Anticommuting sets for the Ising model in a tilted field on a tetrahedron

Each site has a spin ½ with Pauli matrices X, Y, Z, and a string is a product of these. Enclose the lowest eigenvalue E₀ of
  (a) H = −4Z₁Z₂ − 4Z₁Z₃ − Z₁Z₄ − 4Z₂Z₃ − 3Z₂Z₄ − 3Z₃Z₄ − X₁ − X₂ − X₃ − X₄ − 2Z₁ − Z₂ − Z₃ − Z₄
  (b) H = 2Z₁Z₂ + 2Z₁Z₃ + 2Z₁Z₄ − Z₂Z₃ − 2Z₂Z₄ − 2Z₃Z₄ − 3X₁ − 3X₂ − 4X₃ − 4X₄ − 2Z₁ − 2Z₂ − Z₃ − Z₄

Bounds are rounded outwards (lower ones down, upper ones up). Percentages come from the rounded numbers as printed.

(a) Giving each term its own lowest eigenvalue, E₀ ≥ −28. These terms anticommute:
  Z₁Z₂ with X₁, X₂
  Z₁Z₃ with X₁, X₃
  Z₁Z₄ with X₁, X₄
  Z₂Z₃ with X₂, X₃
  Z₂Z₄ with X₂, X₄
  Z₃Z₄ with X₃, X₄
  X₁ with Z₁
  X₂ with Z₂
  X₃ with Z₃
  X₄ with Z₄
A sum Σ aP of mutually anticommuting strings squares to Σ a², so it is at least −√(Σ a²). Splitting the terms into such groups,
  −X₁ − 4Z₁Z₂ ≥ −√(1 + 16) = −√17
  −X₂ − 4Z₂Z₃ ≥ −√(1 + 16) = −√17
  −X₃ − 4Z₁Z₃ ≥ −√(1 + 16) = −√17
  −X₄ − 3Z₂Z₄ ≥ −√(1 + 9) = −√10
  −2Z₁ − Z₂ − Z₃ − Z₄ − Z₁Z₄ − 3Z₃Z₄ ≥ −9 (term by term)
and E₀ ≥ −9 − √10 − 3√17 ≥ −24.5316.

Putting a = ⟨P⟩ gives Σ⟨P⟩² ≤ 1 on any such set. These inequalities can be added with weights, even where the sets overlap. The weighted sets
  2 × {X₁, Z₁}
  1 × {X₂, Z₂}
  4 × {Z₁Z₂, X₁}
  1 × {X₃, Z₃}
  4 × {Z₁Z₃, X₃}
  4 × {Z₂Z₃, X₂}
  1 × {X₄, Z₄}
  1 × {Z₁Z₄, X₄}
  1 × {Z₂Z₄, X₂}
  2 × {Z₂Z₄, X₄}
  1 × {Z₃Z₄, X₃}
  2 × {Z₃Z₄, X₄}
add up to 4⟨Z₁Z₂⟩² + 4⟨Z₁Z₃⟩² + ⟨Z₁Z₄⟩² + 4⟨Z₂Z₃⟩² + 3⟨Z₂Z₄⟩² + 3⟨Z₃Z₄⟩² + 6⟨X₁⟩² + 6⟨X₂⟩² + 6⟨X₃⟩² + 6⟨X₄⟩² + 2⟨Z₁⟩² + ⟨Z₂⟩² + ⟨Z₃⟩² + ⟨Z₄⟩² ≤ 24. By Cauchy–Schwarz, with each squared coupling divided by its coefficient in that sum,
  ⟨H⟩² ≤ 24·(16/4 + 16/4 + 1 + 16/4 + 9/3 + 9/3 + 1/6 + 1/6 + 1/6 + 1/6 + 4/2 + 1 + 1 + 1) = 592,
so E₀ ≥ −4√37 ≥ −24.3311.

For an upper bound, take the state with Z₁ = Z₂ = Z₃ = Z₄ = 1. Only products of the fixed strings have nonzero means, so ⟨Z₁Z₂⟩ = ⟨Z₁Z₃⟩ = ⟨Z₁Z₄⟩ = ⟨Z₂Z₃⟩ = ⟨Z₂Z₄⟩ = ⟨Z₃Z₄⟩ = 1, ⟨X₁⟩ = ⟨X₂⟩ = ⟨X₃⟩ = ⟨X₄⟩ = 0. This gives ⟨H⟩ = −4 − 4 − 1 − 4 − 3 − 3 − 2 − 1 − 1 − 1 = −24.

Hence −24.3311 ≤ E₀ ≤ −24, a gap of 1.4% of the trial energy's depth below the spectrum's mean (at 0). Numerically (uncertified) E₀ ≈ −24.1913, so the upper bound has 58% of the slack. In the numerical ground state the sets have Σ⟨P⟩² ≈ 1.00, 1.00, 0.99, 1.00, 0.99, 0.99, 1.00, 0.99, 0.98, 0.99, 0.98, 0.99. Equality in the bound would need, among other things, ⟨X₂⟩ ≈ 0.16, ⟨X₃⟩ ≈ 0.16 and ⟨X₁⟩ ≈ 0.16, where that state has 0.08, 0.08 and 0.09.

(b) Term by term, E₀ ≥ −31. Grouping the terms,
  −3X₁ − 2Z₁ ≥ −√(9 + 4) = −√13
  −3X₂ − 2Z₂ ≥ −√(9 + 4) = −√13
  −4X₃ + 2Z₁Z₃ ≥ −√(16 + 4) = −2√5
  −4X₄ + 2Z₁Z₄ ≥ −√(16 + 4) = −2√5
  2Z₁Z₂ − Z₃ − Z₂Z₃ − Z₄ − 2Z₂Z₄ − 2Z₃Z₄ ≥ −9 (term by term)
and E₀ ≥ −9 − 4√5 − 2√13 ≥ −25.1554.

The weighted sets
  2 × {X₁, Z₁}
  2 × {X₂, Z₂}
  2 × {Z₁Z₂, X₁}
  1 × {X₃, Z₃}
  2 × {Z₁Z₃, X₃}
  1 × {Z₂Z₃, X₂}
  1 × {X₄, Z₄}
  2 × {Z₁Z₄, X₄}
  2 × {Z₂Z₄, X₄}
  2 × {Z₃Z₄, X₃}
add up to 2⟨Z₁Z₂⟩² + 2⟨Z₁Z₃⟩² + 2⟨Z₁Z₄⟩² + ⟨Z₂Z₃⟩² + 2⟨Z₂Z₄⟩² + 2⟨Z₃Z₄⟩² + 4⟨X₁⟩² + 3⟨X₂⟩² + 5⟨X₃⟩² + 5⟨X₄⟩² + 2⟨Z₁⟩² + 2⟨Z₂⟩² + ⟨Z₃⟩² + ⟨Z₄⟩² ≤ 17. By Cauchy–Schwarz,
  ⟨H⟩² ≤ 17·(4/2 + 4/2 + 4/2 + 1 + 4/2 + 4/2 + 9/4 + 9/3 + 16/5 + 16/5 + 4/2 + 4/2 + 1 + 1) = 9741/20,
so E₀ ≥ −22.0693.

For an upper bound, take these blocks side by side (unnormalized, with Z = 1 on ↑):
  2|↑⟩ + 5|↓⟩ on site 1, with ⟨X₁⟩ = 20/29, ⟨Z₁⟩ = −21/29
  4|↑⟩ + |↓⟩ on site 2, with ⟨X₂⟩ = 8/17, ⟨Z₂⟩ = 15/17
  3|↑⟩ + |↓⟩ on site 3, with ⟨X₃⟩ = 3/5, ⟨Z₃⟩ = 4/5
  3|↑⟩ + |↓⟩ on site 4, with ⟨X₄⟩ = 3/5, ⟨Z₄⟩ = 4/5
A term's mean is the product of its parts' means in the blocks. This gives ⟨H⟩ = 2·(−21/29)·(15/17) + 2·(−21/29)·(4/5) + 2·(−21/29)·(4/5) − (15/17)·(4/5) − 2·(15/17)·(4/5) − 2·(4/5)·(4/5) − 3·(20/29) − 3·(8/17) − 4·(3/5) − 4·(3/5) − 2·(−21/29) − 2·(15/17) − 4/5 − 4/5 ≤ −17.1899.

Hence −22.0693 ≤ E₀ ≤ −17.1899, a gap of 28% of the trial energy's depth below the spectrum's mean (at 0). Numerically E₀ ≈ −17.5404, so the lower bound has 93% of the slack. In the ground state the sets have Σ⟨P⟩² ≈ 0.84, 0.89, 0.90, 0.89, 0.76, 0.68, 0.87, 0.72, 0.85, 0.83. Equality in the bound would need, among other things, ⟨Z₁⟩ ≈ 0.77, ⟨X₂⟩ ≈ 0.77 and ⟨Z₁Z₃⟩ ≈ −0.77, where that state has −0.48, 0.57 and −0.51.